Temple's bound for an excited level of HeH₈⁹⁺ as a centred cube

Nucleus 1 (charge 2) is at the origin; nuclei 2–9 (charge 1) are 4 from the origin along (±1,±1,±1). They are held fixed. An electron in ℝ³, at distances r₁, …, r₉ from them, has H = −½Δ − 2/r₁ − 1/r₂ − … − 1/r₉ in atomic units. We enclose the lowest level E that transforms like xyz under Oh, about the centroid, from a trial function's mean ⟨H⟩ and variance σ².

Bounds are rounded outwards (lower ones down, upper ones up), and gaps come from the printed numbers. Each basis's ⟨H⟩ and Eckart's numerator are rounded up, and ρ and Eckart's denominator down.

The point group Oh makes the sites within {2–9} equivalent. The distances, which the sums use unrounded, are
site | to 1 | to 2–9 | others' charge/distance, summed
1 | – | 4 (×8) | 2.00
2 | 4 | 4.62 (×3), 6.53 (×3), 8 | 1.73

All trial functions below have E's symmetry. If ρ is at most the next level of that symmetry, then ⟨(H−E)(H−ρ)⟩ ≥ 0, so E ≥ ⟨H⟩ − σ²/(ρ − ⟨H⟩) once ⟨H⟩ < ρ. Birman–Schwinger with N Sturmian shells on each of the 9 sites and a bounded tail certifies these floors under the first three such levels:
N | lowest | second | third | time
2 | −8.00 | −6.13 | −6.13 | 10 ms
4 | −3.93 | −2.66 | −2.65 | 10 ms
6 | −2.69 | −1.80 | −1.67 | 10 ms
8 | −2.32 | −1.45 | −1.37 | 20 ms
12 | −2.20 | −1.38 | −1.10 | 70 ms
20 | −2.172 | −1.375 | −1.058 | 0.7 s
So take ρ = −1.38.

As a first trial function u, add up
3e^(−0.15rᵢ²) + 10e^(−0.8rᵢ²) + 5e^(−5rᵢ²) for i = 2,5,7,8, and its negative for i = 3,4,6,9.
With T = −½Δ and V = T − H, normalized u has ⟨T⟩ = 0.861, ⟨V⟩ = 2.964, ‖Tu‖² = 1.911, 2⟨Tu,Vu⟩ = 7.291 and ⟨V²⟩ = 10.190. So ⟨H⟩ is in [−2.103, −2.102] and σ² = ‖Hu‖² − ⟨H⟩² ≈ 1.911 − 7.291 + 10.190 − 4.421, from unrounded integrals, is at most 0.389, which gives E ≥ −2.103 − 0.389/0.722 ≥ −2.65.

Now give each site Gaussians with exponents 0.015×2.5ʲ, j = 0–32 for s, 0–16 for p, 0–7 for d and 2–5 for f, and keep their combinations of that symmetry; the interval integrals take 15 s. Temple uses the Ritz vector, and Lehmann's bound is Temple's maximized over the basis, which grows in j or in angular momentum, whichever gives the smaller σ². The split is the percentage of σ² within 0.1 of a site, from 0.1 to 1, and beyond 1 (uncertified).
basis | size | ⟨H⟩ | σ² ≤ | split | Temple | Lehmann | its gap/(−E)
s, j≤4 | 5 | −2.095 | 0.449 | 38/50/12 | −2.73 | −2.51 | 19%
s, j≤7 | 8 | −2.135 | 0.253 | 78/12/10 | −2.48 | −2.37 | 11%
s, j≤11 | 12 | −2.1364 | 0.0719 | 59/7/34 | −2.232 | −2.214 | 3.6%
s, j≤16 | 17 | −2.1364 | 0.0340 | 13/14/73 | −2.182 | −2.172 | 1.6%
sp, j≤16 | 34 | −2.16204 | 0.0107 | 41/4/55 | −2.1758 | −2.1714 | 0.43%
spd, j≤16 | 42 | −2.16515 | 0.00587 | 73/3/24 | −2.1727 | −2.1713 | 0.28%
spd, j≤21 | 47 | −2.16515 | 0.00208 | 23/8/69 | −2.1678 | −2.1666 | 0.067%
spdf, j≤21 | 59 | −2.165727 | 0.000433 | 98/1/1 | −2.16628 | −2.16627 | 0.025%
spdf, j≤26 | 64 | −2.1657271 | 5.24×10⁻⁵ | 86/4/10 | −2.165794 | −2.165791 | 0.0030%
spdf, j≤32 | 70 | −2.1657271 | 1.28×10⁻⁵ | 32/21/47 | −2.165744 | −2.165741 | 0.00064%
In the last row Temple's bound is 1.28×10⁻⁵/0.786 ≈ 1.6×10⁻⁵ under ⟨H⟩, and beats the Sturmian floor −2.172.

Raising the top exponent from 3.4×10⁶ to 3.3×10⁸ divides σ² by 8.3 and lifts Temple's bound by 0.00049, while the unrounded ⟨H⟩ moves by less than 10⁻⁹. In the row s, j≤16, Lehmann's vector cuts Temple's error, measured from −2.1657271, 2.6-fold although only 93% of it is the wanted state; 7% is the last row's second Ritz state, at −1.37.

Leaving out some of the 70 functions moves the two unrounded bounds as follows:
left out | ⟨H⟩ rises by | Lehmann falls by
j>11 | 4.2×10⁻⁶ | 0.046
exponents up to 0.0375 | 3.1×10⁻⁷ | 1.3×10⁻⁶
p | 0.00098 | 0.00065
d | 2.2×10⁻⁵ | 0.00011
f | 0.00057 | 0.00026
those on {1} | 0.00012 | 0.00018
those on {2–9} | 0.18 | 0.33

The second level's floor from N = 4, −2.66, is under E itself and can't serve as ρ. With ρ = −1.8 from N = 6, Temple's last gap would be 3.5×10⁻⁵ in place of 1.6×10⁻⁵. Lehmann's method with two levels under ρ = −1.06 gives E ≥ −2.165737. Its floor for the second level of this symmetry, with the second Ritz value, puts that level in [−1.37390, −1.37379], which is [0.79182, 0.79195] above E. By Eckart's inequality, at most (⟨H⟩ − E)/(ρ − E) ≤ 9.9×10⁻⁶/0.785 ≤ 1.3×10⁻⁵ of the last Ritz vector's squared norm lies outside the true state. Altogether −2.165737 ≤ E ≤ −2.1657271.